Bottom of the lowest band, from local energies, in a centred rectangular lattice with plane group c2mm

A particle in the infinite continuum has H = −∇² + V, where

V = −4 C₁ + 3 C₂ − 2 C₃
C₁ = cos x cos y
C₂ = cos 2x
C₃ = cos 2y

The coordinates are the phases bᵢ·r of the conventional cell's reciprocal basis, so ∇² = ∂x² + 1.5∂y², with energies in units of ħ²b₁²/2m. Reciprocal vectors G = (h, j) have integer entries with h + j even, and |G|² = h² + 1.5j². Bound the least energy E₀, which is measured from V's mean.

Bounds are rounded outwards (lower ones down, upper ones up). Percentages come from the printed numbers.

Term by term V ≥ −(4×1 + 3×1 + 2×1) = −9, and subdividing the cell proves V ≥ v = −5.67. To improve on E₀ ≥ −5.67, write H = (∇ + ∇S)†·(∇ + ∇S) + ε, with S real and periodic. Here ε = V + ∇²S − |∇S|² is the local energy of exp(−S). The first term is nonnegative and annihilates exp(−S), so min ε ≤ E₀ ≤ max ε (Barta).

Build S from C₁, C₂ and C₃. Each symmetrized wave C below has −∇²C = tC, so its coefficient in ∇Cᵢ·∇Cⱼ is that in CᵢCⱼ times (tᵢ + tⱼ − t)/2.

wave | t | size at most
C₁ | 2.5 | 1
C₂ | 4 | 1
C₃ | 6 | 1
C₄ = cos 2x cos 2y | 10 | 1
C₅ = cos 3x cos y | 10.5 | 1
C₆ = cos x cos 3y | 14.5 | 1
C₇ = cos 4x | 16 | 1
C₈ = cos 4y | 24 | 1

C₁² = 1/4 + (1/4) C₂ + (1/4) C₃ + (1/4) C₄, so |∇C₁|² = 5/8 + (1/8) C₂ − (1/8) C₃ − (5/8) C₄
C₁C₂ = (1/2) C₁ + (1/2) C₅, so ∇C₁·∇C₂ = C₁ − C₅
C₁C₃ = (1/2) C₁ + (1/2) C₆, so ∇C₁·∇C₃ = (3/2) C₁ − (3/2) C₆
C₂² = 1/2 + (1/2) C₇, so |∇C₂|² = 2 − 2 C₇
C₂C₃ = C₄, so ∇C₂·∇C₃ = 0
C₃² = 1/2 + (1/2) C₈, so |∇C₃|² = 3 − 3 C₈

For S = s₁C₁ + s₂C₂ + s₃C₃, ε has mean −0.625 s₁² − 2 s₂² − 3 s₃², and its terms include C₁ times −4 − 2.5 s₁ − 2 s₁s₂ − 3 s₁s₃, C₂ times 3 − 4 s₂ − 0.125 s₁² and C₃ times −2 − 6 s₃ + 0.125 s₁².

The coefficients −1.6, 0.75 and −1/3 would make ∇²S cancel V. Tuned for a term-by-term estimate, S = −1.1 C₁ + 0.49 C₂ gives
ε = −1.23645 − 0.172 C₁ + 0.88875 C₂ − 1.84875 C₃ + 0.75625 C₄ − 1.078 C₅ + 0.4802 C₇.
The waves add up to at most 5.224 in size, so E₀ ≥ −6.47, which is no better than v.

Tuned for the true minimum, S = −0.75 C₁ + 0.43 C₂ − 0.24 C₃ gives
ε = −0.8941625 − 2.02 C₁ + 1.2096875 C₂ − 0.4896875 C₃ + 0.3515625 C₄ − 0.645 C₅ + 0.54 C₆ + 0.3698 C₇ + 0.1728 C₈.
At (π/2, 0), ε ≈ −2.40, and subdivision proves −2.47 ≤ ε ≤ 2.9 everywhere.

Since min ε is concave in S, it can be maximized numerically, and then proved by subdivision. The listed waves join S in order of their terms' sizes in the last ε above. The shortfall is measured from the upper end of −1.89275 ≤ E₀ ≤ −1.89274, which Ritz's method and a Schur complement give in 492 fully symmetric functions (the ground state is positive, so it has that symmetry).

waves in S | rounded coefficients of C₁, C₂, C₃ | E₀ ≥ | relative shortfall | time
C₁, C₂ and C₃ | −0.75, 0.42, −0.24 | −2.469 | 30% | 43 ms
+ C₅, C₆ | −0.79, 0.45, −0.30 | −2.264 | 20% | 46 ms
+ C₄, C₇, C₈ | −0.95, 0.53, −0.29 | −2.048 | 8.2% | 49 ms
+ 8 more from the previous row's ε | −1.1, 0.58, −0.30 | −1.936 | 2.3% | 0.2 s
+ 16 more from the previous row's ε | −1.1, 0.60, −0.31 | −1.8975 | 0.25% | 1.3 s

Add one wave to C₁, C₂ and C₃ and optimize again. C₄ with a rounded coefficient of 0.080 gives E₀ ≥ −2.407 (removing 11% of the shortfall), C₆ with 0.048 gives −2.264 (36%), C₇ with 0.013 gives −2.386 (14%) and C₈ with 0.011 gives −2.369 (17%). C₅ removes little or nothing.

Second-order perturbation theory gives −4²×(1/4)/2.5 − 3²×(1/2)/4 − 2²×(1/2)/6 ≈ −3.058, which is provably too low, by about 62% of |E₀|.